BeC₆³⁹⁺ as a centred octahedron: a two-sided bound from Temple's inequality, with the next level bounded by Sturmians

An electron moves around these fixed nuclei, with positions (x, y, z) in bohr:
  1: charge 4 at (0, 0, 0)
  2: charge 6 at (0.24, 0, 0)
  3: charge 6 at (0, 0.24, 0)
  4: charge 6 at (−0.24, 0, 0)
  5: charge 6 at (0, −0.24, 0)
  6: charge 6 at (0, 0, 0.24)
  7: charge 6 at (0, 0, −0.24)
E is the ground-state energy. In atomic units, without the constant repulsion between the nuclei, H = −∇²/2 + V, where V is the sum over the nuclei of −(charge)/(distance from the nucleus). Write Δ for ∇².
A variational calculation with many Gaussians gives E ≈ −145.77 (computed). It guides the search, but the proof does not rely on it. The task is to bound E from both sides, without a basis set. Proved bounds are rounded outwards at each step, and the window comes from the printed bounds.

Let E₁ be the next level among states that are even in x, y and z, as the lowest one is. On these states (H − E)(H − E₁) ≥ 0, as no level lies between. For a trial state with mean ⟨H⟩ < E₁ and variance σ² = ⟨H²⟩ − ⟨H⟩², that gives
  ⟨H⟩ − σ²/(E₁ − ⟨H⟩) ≤ E ≤ ⟨H⟩ (Temple's inequality).
E₁ may be replaced by a proved lower bound that is still above ⟨H⟩, but not by a variational estimate, which is too high. So first bound E₁ from below.

Let T = (k² − ∇²)/2. By the Birman–Schwinger principle, H has as many levels below −k²/2 as −kT⁻¹V has eigenvalues above k. For one nucleus of charge Z, that operator's eigenvalues are Z/n, and its eigenfunctions are the Sturmians of shell n, which are hydrogen-like orbitals that all have the exponent k. Keep the shells n ≤ N on each nucleus, and raise its other eigenvalues to Z/(N + 1). In the inner product ⟨f|T|g⟩, that gives
  −kT⁻¹V ≤ C + F,
where the number C is the sum of Z/(N + 1) over the nuclei, and F is the sum of Z(1/n − 1/(N + 1)) times the projection on each shell that is kept. F has finite rank, so its eigenvalues are those of a small matrix of the Sturmians' overlaps. These are polynomials times exponentials, such as (1 + kR) exp(−kR) for two 1s Sturmians a distance R apart. If C plus F's second largest eigenvalue on these states is at most k, then E₁ ≥ −k²/2. Each step tries one more shell on each group of nuclei, up to N = 3, and keeps the best if it gains enough. Here are the smallest such k, rounded up, as shells are added, where N is listed for the groups of nuclei {1} and {2, 3, 4, 5, 6, 7}:
  N | size of the matrix | C | k | F's two largest eigenvalues | −k²/2, rounded down
  1, 1 | 4 | 20.000 | 23 | 3.067, 2.979 | −265
  2, 1 | 5 | 19.333 | 22.4 | 3.173, 2.975 | −251
  1, 2 | 10 | 14.000 | 17.9 | 4.623, 3.899 | −161 (kept)
  2, 2 | 11 | 13.333 | 17.3 | 5.129, 3.882 | −150
  1, 3 | 22 | 11.000 | 15.5 | 7.480, 4.435 | −121 (kept)
  2, 3 | 23 | 10.333 | 14.8 | 8.545, 4.426 | −110 (kept)
  3, 3 | 26 | 10.000 | 14.6 | 9.017, 4.597 | −107 (kept)
At k = 14.6, the condition was verified in interval arithmetic, which proves E₁ ≥ −107.

Terms that are alike share a coefficient, and are written as sums:
  Σ is over all the nuclei
  Σ_A is over nucleus 1
  Σ_B is over nuclei 2, 3, 4, 5, 6 and 7
  Σ_K is over the pairs (1, 2), (1, 3), (1, 4), (1, 5), (1, 6) and (1, 7), 0.24 apart
  Σ_L is over the pairs (2, 3), (2, 5), (2, 6), (2, 7), (3, 4), (3, 6), (3, 7), (4, 5), (4, 6), (4, 7), (5, 6) and (5, 7), 0.34 apart
  Σ_T is over the triples (1, 2, 3), (1, 2, 5), (1, 2, 6), (1, 2, 7), (1, 3, 4), (1, 3, 6), (1, 3, 7), (1, 4, 5), (1, 4, 6), (1, 4, 7), (1, 5, 6) and (1, 5, 7)
Inside a sum, a, b and d are the electron's distances from the first, second and third nucleus. So |∇a| = 1 and Δa = 2/a, and c = ∇a·∇b is the cosine of the angle between the directions to the two nuclei. Also r² = x² + y² + z².

Now take ψ = P, with P a combination of Slater-like functions, so that Hψ = VP − ΔP/2. The variance is the mean square of Hψ/ψ − ⟨H⟩, the deviation of the local energy. The tables of regions show where that is large, but do not steer the search. Each round scans a fixed list of functions, with exponents and constants sized from the variational calculation, skipping any that are nearly combinations of those in use. Of the candidates that do not raise ⟨H⟩ too far, it keeps the one that gives the least σ². The others shown are sampled afterwards, favouring a low σ² or ⟨H⟩ but leaving out near-ties with the one kept. These rounds are only computed, and the last state is then treated rigorously.

Using the computed E, draw an exponent at random near 0.9√(−2E), and round it. Start with equal orbitals on all the nuclei, P = Σ(exp(−17a)).
Then ⟨H⟩ ≈ −106.18 and σ² ≈ 26000. As ⟨H⟩ is above −107, this gives no lower bound yet.

Round 1. The variance comes from these regions:
  region | probability | share of σ² | mean deviation there
  within 0.1 of nucleus 1 | 11% | 15% | 15
  within 0.1 of nucleus 2, 3, 4, 5, 6 or 7 | 46% | 73% | 70
  elsewhere | 43% | 12% | −80
Some of the candidates have these Laplacians:
  f = Σ_L((a² − b²) exp(−30a) + (b² − a²) exp(−30b)), Δf = Σ_L((−180a + 60b²/a + 900a² − 900b² + 120bc) exp(−30a) + (60a²/b − 180b − 900a² + 120ac + 900b²) exp(−30b)).
  f = Σ_K((a + b)² exp(−8.5a − 8.5b)), Δf = Σ_K((4(a + b)/a − 17(a + b)²/a + 4(a + b)/b − 17(a + b)²/b + 4(1 + c) − 68(1 + c)(a + b) + 144.5(1 + c)(a + b)²) exp(−8.5a − 8.5b)).
  f = Σ_B(exp(−17a)/(0.5 + a)), Δf = Σ_B((−34/(a(0.5 + a)) + 289/(0.5 + a) − 2/(a(0.5 + a)²) + 34/(0.5 + a)² + 2/(0.5 + a)³) exp(−17a)).
  f = Σ_A(exp(−17a)), Δf = Σ_A((289 − 34/a) exp(−17a)).
With the coefficients that minimize σ² for each of the 75 candidates, the results include:
  function | its coefficient | ⟨H⟩ | σ²
  Σ_L((a² − b²) exp(−30a) + (b² − a²) exp(−30b)) | 1.1 | −125.85 | 9330
  Σ_K((a + b)² exp(−8.5a − 8.5b)) | 72 | −144.17 | 169
  Σ_B(exp(−17a)/(0.5 + a)) | −0.33 | −121.97 | 18300
  Σ_A(exp(−17a)) | no gain (meaning under about 1%)
  Σ_T((a + b + d) exp(−5.7a − 5.7b − 5.7d)) | 28 | −145.64 | 26.2
  Σ_T(exp(−5.7a − 5.7b − 5.7d)) | 91 | −142.94 | 344
Keep Σ_T((a + b + d) exp(−5.7a − 5.7b − 5.7d)). Rounded, P = Σ(exp(−17a)) + 30 Σ_T((a + b + d) exp(−5.7a − 5.7b − 5.7d)).
Then ⟨H⟩ ≈ −145.63 and σ² ≈ 27. Temple's correction is about 27/39 ≈ 0.69.

Round 2. The variance comes from these regions:
  region | probability | share of σ² | mean deviation there
  within 0.1 of nucleus 1 | 17% | 49% | 6
  within 0.1 of nucleus 2, 3, 4, 5, 6 or 7 | 15% | 44% | −8
  elsewhere | 68% | 7% | 0.4
Some of the candidates have these Laplacians:
  f = Σ_K(a² exp(−17b)), Δf = Σ_K((6 − 34a²/b + 289a² − 68ac) exp(−17b)).
  f = Σ_B(exp(−30a)), Δf = Σ_B((900 − 60/a) exp(−30a)).
  f = Σ_L(exp(−3.4a − 13.6b) + exp(−13.6a − 3.4b)), Δf = Σ_L((−6.8/a − 27.2/b + 11.56(17 + 8c)) exp(−3.4a − 13.6b) + (−27.2/a − 6.8/b + 11.56(17 + 8c)) exp(−13.6a − 3.4b)).
  f = Σ_L(ab exp(−15a − 15b)), Δf = Σ_L((2a/b + 2b/a − 30a(2 + c) − 30b(2 + c) + 2c + 450ab(1 + c)) exp(−15a − 15b)).
  f = Σ_L((a − b)² exp(−8.5a − 8.5b)), Δf = Σ_L((4(a − b)/a − 17(a − b)²/a − 4(a − b)/b − 17(a − b)²/b + 4(1 − c) + 144.5(1 + c)(a − b)²) exp(−8.5a − 8.5b)).
With the coefficients that minimize σ² for each of the 74 candidates, the results include:
  function | its coefficient | ⟨H⟩ | σ²
  Σ_K(a² exp(−17b)) | 7.3 | −145.674 | 22.6
  Σ_B(exp(−30a)) | 0.11 | −145.627 | 25.6
  Σ_L(exp(−3.4a − 13.6b) + exp(−13.6a − 3.4b)) | 3.0 | −145.748 | 3.68
  Σ_L(ab exp(−15a − 15b)) | 340 | −145.673 | 24.6
  Σ_L((a − b)² exp(−8.5a − 8.5b)) | 350 | −145.753 | 2.42
Keep Σ_L((a − b)² exp(−8.5a − 8.5b)). Rounded, P = Σ(exp(−17a)) + 230 Σ_T((a + b + d) exp(−5.7a − 5.7b − 5.7d)) + 350 Σ_L((a − b)² exp(−8.5a − 8.5b)).
Then ⟨H⟩ ≈ −145.753 and σ² ≈ 2.4. Temple's correction is about 2.4/39 ≈ 0.062.

Round 3. The variance comes from these regions:
  region | probability | share of σ² | mean deviation there
  within 0.1 of nucleus 1 | 16% | 44% | 1.9
  within 0.1 of nucleus 2, 3, 4, 5, 6 or 7 | 16% | 30% | −1.3
  elsewhere | 68% | 26% | −0.1
Some of the candidates have these Laplacians:
  f = Σ_B(a exp(−17a)), Δf = Σ_B((2/a − 68 + 289a) exp(−17a)).
  f = exp(−17√(0.03 + r²)), Δf = (289r²/(0.03 + r²) + 17r²/((0.03 + r²)√(0.03 + r²)) − 51/√(0.03 + r²)) exp(−17√(0.03 + r²)).
  f = Σ_K((a² − b²) exp(−60a)), Δf = Σ_K((−360a + 120b²/a + 3600a² − 3600b² + 240bc) exp(−60a)).
  f = Σ_K(exp(−17b)/(0.5 + a)), Δf = Σ_K((−34/(b(0.5 + a)) + 289/(0.5 + a) − 2/(a(0.5 + a)²) + 34c/(0.5 + a)² + 2/(0.5 + a)³) exp(−17b)).
With the coefficients that minimize σ² for each of the 73 candidates, the results include:
  function | its coefficient | ⟨H⟩ | σ²
  Σ_B(a exp(−17a)) | 10 | −145.7655 | 0.927
  exp(−17√(0.03 + r²)) | −110 | −145.7634 | 1.09
  Σ_K((a² − b²) exp(−60a)) | 6.1 | −145.7582 | 1.60
  Σ_K(exp(−17b)/(0.5 + a)) | −1.8 | −145.7589 | 1.65
Keep Σ_B(a exp(−17a)). Rounded, P = Σ(exp(−17a)) + 110 Σ_T((a + b + d) exp(−5.7a − 5.7b − 5.7d)) + 170 Σ_L((a − b)² exp(−8.5a − 8.5b)) + 10 Σ_B(a exp(−17a)).
Then ⟨H⟩ ≈ −145.766 and σ² ≈ 0.93. Temple's correction is about 0.93/39 ≈ 0.024.
One more round finds a smaller σ², but it is below the search's preset floor on σ², so that state is not kept, and the search stops.

For the last state kept, integration with interval arithmetic on boxes, with separate bounds at the nuclei and far away, gives −145.7675 ≤ ⟨H⟩ ≤ −145.7636 and σ² ≤ 0.936. Temple's correction is at most 0.936/38.7 ≤ 0.0242, which proves −145.7917 ≤ E ≤ −145.7636, a window of 0.028.